O(4) quantum rotors on the chain with third neighbours

Each site of the infinite chain with third neighbours (short bonds join i to i + 1, and long bonds i to i + 3) has a unit vector n with 4 components, whose squared angular momentum L² has levels l(l + 2). A site has 2 short bonds and 2 long bonds.
H = ½ Σ L_i² − (3/2) Σ_short n_i·n_j − ¾ Σ_long n_i·n_j.
Bound the ground-state energy per site, e.

Bounds are rounded outwards (lower ones down, upper ones up). Gaps come from the printed bounds.

Write the coupling as −(9/4)n·γn, where the matrix γ has 1/3 on short bonds and 1/6 on long bonds. Then −1 ≤ γ ≤ 1, and dropping L² gives e ≥ −9/4. Next give each bond the share |γ_ij| of its ends' kinetic energy. Its ground state is rotation invariant, and there it is |γ_ij| times the pendulum L² − (9/2) cos θ, with cos θ = n_i·n_j, which is tridiagonal on the zonal harmonics C_l, since cos θ C_l = ((l + 2)C_(l+1) + l C_(l−1))/(2l + 2). Its off-diagonal entries are negative, so putting any positive numbers in place of the C_l bounds it by the least ratio of a row's value to its C_l. Successive ratios C_l/C_(l−1) = 0.298, 0.167, 0.105, 0.0796, 1, 1, … give at least −1.342. The shares add up to ½ per site, so e ≥ −0.671.

Completing a square gives L_i² ≥ div F_i − F_i² for any tangent field F_i. For a matrix B = b(γ), let F_i be the part of (Bn)_i tangent to the sphere, and s = n_i·(Bn)_i. Then L_i² ≥ 3(B_ii − s) + s² − (Bn)_i², and s² − 3s ≥ −9/4. What is left of H is a quadratic form in unit vectors, which its extreme eigenvalue bounds, so
e ≥ (3/2) tr b − 9/8 − ½ max(b² + (9/2)γ),
with the trace taken per site and the maximum over −1 ≤ γ ≤ 1. Closed walks, with steps u = 1/3 and v = 1/6, give tr γ² = 2u² + 2v² = 5/18, tr γ⁴ = 6u⁴ + 8u³v + 24u²v² + 6v⁴ = 131/648 and tr γ⁶ = 20u⁶ + 60u⁵v + 180u⁴v² + 120u³v³ + 180u²v⁴ + 20v⁶ ≈ 0.167, while tr γ = tr γ³ = tr γ⁵ = 0.
b = 2.08 − 1.08γ has tr b = 2.08 and b² + (9/2)γ = 4.3264 + 0.0072γ + 1.1664γ² ≤ 5.5, so e ≥ −0.755.
b = 2.19 − 1.15γ − 0.42γ² has tr b ≈ 2.07333 and b² + (9/2)γ = 4.7961 − 0.537γ − 0.5171γ² + 0.966γ³ + 0.1764γ⁴ ≤ 4.887, so e ≥ −0.459.
b = 2.18 − 1.03γ − 0.41γ² − 0.24γ³ has tr b ≈ 2.06611 and b² + (9/2)γ = 4.7524 + 0.0092γ − 0.7267γ² − 0.2018γ³ + 0.6625γ⁴ + 0.1968γ⁵ + 0.0576γ⁶ ≤ 4.753, so e ≥ −0.403.
The spherical model's b = √(4.5526 − (9/2)γ) has tr b ≥ 2.0246 by Gauss quadrature, so e ≥ −0.365.

From above, independent rotors with |ψ|² = exp(κ cos θ) have ⟨cos θ⟩ = m(κ) = I₂(κ)/I₁(κ) and energy (3/8)κm − (9/4)m². At κ = 2.4, m = 0.4935 and e ≤ −0.103. Let h = (9/2)γn. The Jastrow state |ψ|² = exp(½β Σ n·h) has, by parts, the energy ((3/8)β − ½)⟨n·h⟩. Take β = 0.54. Given the neighbours, n·h has the mean |h|m(β|h|). As m(x)/x falls, |h| ≤ 9/2, and ⟨h²⟩ ≥ 45/8 by Griffiths' inequality, ⟨n·h⟩ ≥ (5/4)m(2.43) ≥ 0.6220, and e ≤ −0.185. Let |ψ|² be the distribution of the directions of Gaussian vectors, each component with covariance R = (9/2 + 0.38 − (9/2)γ)^(−1/2). Their correlation ρ ≥ 0.2503 and 0.1650 across bonds gives ⟨n_i·n_j⟩ = (9π/32)ρ ₂F₁(½, ½; 3; ρ²) ≥ 0.2223 and 0.1461. The kinetic energy is ⅛ of the Fisher information under rotations, which forgetting the lengths can't raise. So it is at most (3/2)(R_ii (R⁻¹)_ii − 1) ≤ 0.2388, and e ≤ 0.2388 − 3/2 × 0.2223 − 3/4 × 0.1461 ≤ −0.204.

The table collects the lower bounds, by the degree of b. Gaps to −0.204 are relative to the best trial state's |e|, 0.204.
method | e ≥ | gap | seconds
single bonds | −0.671 | 229% | –
degree 1 | −0.755 | 270% | 0.005
degree 2 | −0.459 | 125% | 0.01
degree 3 | −0.403 | 98% | 0.01
degree 5 | −0.380 | 86% | 0.02
degree 8 | −0.369 | 81% | 0.05
square root | −0.365 | 79% | 0.3
So −0.365 ≤ e ≤ −0.204. Second-order perturbation theory gives −(9/4 + 9/16)/12 ≈ −0.234, which isn't excluded. Spin waves give −9/4 + 3/2 × 2.006 ≈ 0.76, above a trial state.

With the coupling scaled, and the better lower bound's gap relative to the size of the upper bound:
factor | e ≥ (bonds) | e ≥ (square root) | e ≤ | state | gap
1/8 | −0.01315 | −0.00491 | −0.00364 | Jastrow | 35%
1/4 | −0.0517 | −0.0199 | −0.0143 | Jastrow | 39%
1/2 | −0.1958 | −0.0834 | −0.0540 | Jastrow | 54%
2 | −1.99 | −1.38 | −0.98 | product | 41%
4 | −5.17 | −4.11 | −3.60 | product | 14%
16 | −27.69 | −25.10 | −24.22 | product | 3.6%